Weighted cluster bounds for the extended Hubbard model on a chain with four-rings, hexagons and four sites per cell at n = 1

Spin-½ electrons move on an infinite one-dimensional lattice with sites A, B, C and D in each cell. Each cell's bonds, with the far end's cell offset in brackets, are of two types:
  α: A–C, A–D, B–C, B–D
  β: C–D(1), D–C(1)
Coordination numbers are 2 for A and B, and 4 for C and D.

  H = Σ_bonds [−t T_ij + V q_i q_j] + Σ_sites (U/2) q_i²,

with T_ij = Σ_σ (c†_iσ c_jσ + h.c.) and q_i = n_i − 1. Here t = 1, V = 1 and U = 12. There is n = 1 electron per site, and e is the ground-state energy per site. How well do clusters of 2 to 8 sites bound e from below?

Bounds are rounded outwards (lower ones down, upper ones up), and levels are rounded down unless marked “about”. Gaps and percentages come from the printed numbers.

Single bonds. Sharing each site's terms equally among its bonds writes H as a sum of two-site operators h.
  α, 4 per cell (1 = A, 2 = C): h = −T_12 + q_1 q_2 + 3 q_1² + 1.5 q_2². Its covalent and even ionic singlets form [[0, −2], [−2, 3.5]]. With N = 0 to 4 electrons the lowest levels are 5.5, 1, 1.75 − 0.25√113 ≥ −0.9076, 1 and 5.5.
  β, 2 per cell (1 = C, 2 = D): h = −T_12 + q_1 q_2 + 1.5(q_1² + q_2²). Its covalent and even ionic singlets form [[0, −2], [−2, 2]]. The levels are 4, 0.5, 1 − √5 ≥ −1.2361, 0.5 and 4.
The minima add, so e ≥ [4 × (−0.9076) + 2 × (−1.2361)]/4 ≥ −1.5257.

Upper bounds come from trial states. Uncorrelated sites, filled at random so as to minimize just the on-site terms, have energy 0. A Hartree–Fock state in a doubled cell (local spins up to 0.48, hardly any net spin) gives e ≤ −0.2657. Matrix-product states of bond dimension 16, 40 and 100 give e ≤ −0.3102, −0.3167 and −0.3188. A gap is the distance from a lower bound to −0.3188, relative to the energy 0.3188 gained over the uncorrelated sites.

Anderson's clusters. Averaging a ground state over the lattice's symmetries keeps its energy and gives equivalent terms equal means. The equivalent sites are A ~ B and C ~ D. So if a cluster operator h has the same total coefficient, for each type of term, as one cell of H, then 4e = ⟨h⟩, which is at least the lowest level λ of h over all sectors of particle number and Sᶻ. Particle–hole symmetry makes a chemical potential unnecessary. A cluster's means refer to the lowest state of h, or to a mixture if there are several. The table gives the lower bound on e when each total is shared equally, and when the shares are optimized. Sites are named by position, so B1 is site B of cell 1.
row | sites | shape | bonds | largest sector | equal weights | optimized | gap | seconds
(a) | A0 C0 D1 | path | 1α 1β | 9 | −1.0093 | −0.8275 | 160% | <0.1
(b) | A0 B0 C0 D1 | star | 2α 1β | 36 | −0.6862 | −0.5760 | 81% | <0.1
(c) | A0 C0 D0 C1 | path | 2α 1β | 36 | −0.8541 | −0.6525 | 105% | 0.1
(d) | A0 B0 C0 D0 C1 | 4-ring, one dangling site | 4α 1β | 100 | −0.7164 | −0.5230 | 64% | 0.1
(e) | A0 B0 C0 D0 C1 D1 | 4-ring, two dangling sites | 4α 2β | 400 | −0.5392 | −0.4944 | 55% | 0.2
(f) | C0 A1 B1 C1 D1 C2 | 4-ring, two dangling sites | 4α 2β | 400 | −0.5213 | −0.3647 | 14% | 0.3
(g) | A0 B0 C0 D0 A1 C1 D1 | 4-ring, two 6-rings | 6α 2β | 1225 | −0.5159 | −0.4924 | 54% | 1
(h) | C0 D0 A1 B1 C1 D1 C2 | 4-ring, three dangling sites | 4α 3β | 1225 | −0.4867 | −0.3581 | 12% | 1
(i) | A0 B0 C0 D0 A1 B1 C1 D1 | two 4-rings, four 6-rings | 8α 2β | 4900 | −0.4841 | −0.4841 | 52% | 1
(j) | C0 D0 A1 B1 C1 D1 C2 D2 | 4-ring, four dangling sites | 4α 4β | 4900 | −0.4733 | −0.3430 | 7.6% | 2
With equal weights (d) loses to some smaller cluster. Optimized, (f) with 6 sites beats every equal-weight row. At equal size, optimized (h) beats (g) and (j) beats (i) despite having fewer bonds.

Number the sites as listed, from 1. Row (a) has bonds α 12, β 23. Its optimized weights round to
  h = −4 T_12 − 2 T_23 + 12 q_1² + 12.17 q_2² − 0.17 q_3² + 4 q_1 q_2 + 2 q_2 q_3.
With 0, 1, 2, … electrons the lowest levels are about 30.00, 8.64, −3.312, −3.310, −3.312, 8.64, 30.00. The proved minimum gives e ≥ −3.3120/4 = −0.8280. A separate certificate, not shown, has less rounded coefficients, and its own minimum over all particle numbers gives −0.8275.

Row (e) has bonds α 13 14 23 24, β 36 45. Its optimized weights round to
  h = −4(T_13 + T_14 + T_23 + T_24)/4 − 2(T_36 + T_45)/2 + 12(q_1² + q_2²)/2 + 12.22(q_3² + q_4²)/2 − 0.22(q_5² + q_6²)/2 + 4(q_1 q_3 + q_1 q_4 + q_2 q_3 + q_2 q_4)/4 + 2(q_3 q_6 + q_4 q_5)/2.
The levels are about 30.00, 19.30, 9.88, 3.69, −1.56, −1.83, −1.977, −1.83, −1.56, 3.69, 9.88, 19.30, 30.00. The proved minimum gives e ≥ −1.9773/4 ≥ −0.4944.

Row (f) has bonds α 24 25 34 35, β 15 56. Its optimized weights round to
  h = −0.91(T_24 + T_34)/2 − 3.09(T_25 + T_35)/2 − 2(T_15 + T_56)/2 + 12(q_2² + q_3²)/2 + 0.56(q_1² + q_6²)/2 + 0.02 q_4² + 11.42 q_5² + 1.81(q_2 q_4 + q_3 q_4)/2 + 2.19(q_2 q_5 + q_3 q_5)/2 + 2(q_1 q_5 + q_5 q_6)/2.
The levels are about 30.00, 13.68, 5.80, −0.52, −1.06, −1.31, −1.459, −1.31, −1.06, −0.52, 5.80, 13.68, 30.00. The proved minimum gives e ≥ −1.4587/4 ≥ −0.3647.

Row (j) has bonds α 35 36 45 46, β 16 25 58 67. In its certificate, h is the sum over rows of the coefficient times the average of the operators.
operators | equal share | mean at equal shares (uncertified) | optimized coefficient, rounded
q_i² on C and D, total 12:
  q_1², q_2², q_7², q_8² | 2/3 | 0.04 | 0.08
  q_5², q_6² | 1/3 | 0.14 | 11.92
The terms that leave no choice add −4(T_35 + T_36 + T_45 + T_46)/4 − 2(T_16 + T_25 + T_58 + T_67)/4 + 12(q_3² + q_4²)/2 + 4(q_3 q_5 + q_3 q_6 + q_4 q_5 + q_4 q_6)/4 + 2(q_1 q_6 + q_2 q_5 + q_5 q_8 + q_6 q_7)/4.
The levels are about 30.00, 19.43, 10.17, 4.07, −1.10, −1.24, −1.342, −1.357, −1.372, −1.357, −1.342, −1.24, −1.10, 4.07, 10.17, 19.43, 30.00. The proved minimum gives e ≥ −1.3717/4 ≥ −0.3430. Equal weights let ⟨q_5²⟩ exceed ⟨q_1²⟩ by 0.10, and the optimum brings both to about 0.08.

Reweighting (j) gains 0.1303, or 84% of its gap at equal weights.

The gap 0.0242 of (j) splits among the terms of H by the difference of their uncertified means:
term | coefficient per site | mean in the bound | in the best trial state | part of the gap
T_ij on α bonds | −1 | 0.4194 | 0.4402 | −0.0208
T_ij on β bonds | −0.5 | 0.4791 | 0.3312 | 0.0740
q_i² on A and B | 3 | 0.0386 | 0.0384 | −0.0006
q_i² on C and D | 3 | 0.0758 | 0.0655 | −0.0309
q_i q_j on α bonds | 1 | −0.0172 | −0.0181 | −0.0009
q_i q_j on β bonds | 0.5 | −0.0203 | −0.0135 | 0.0034

Result: −0.3430 ≤ e ≤ −0.3188, a gap of 7.6%. The lower bound comes from row (j), as worked above. The best mean-field energy found, −0.2657, is too high by 0.0531 to 0.0773.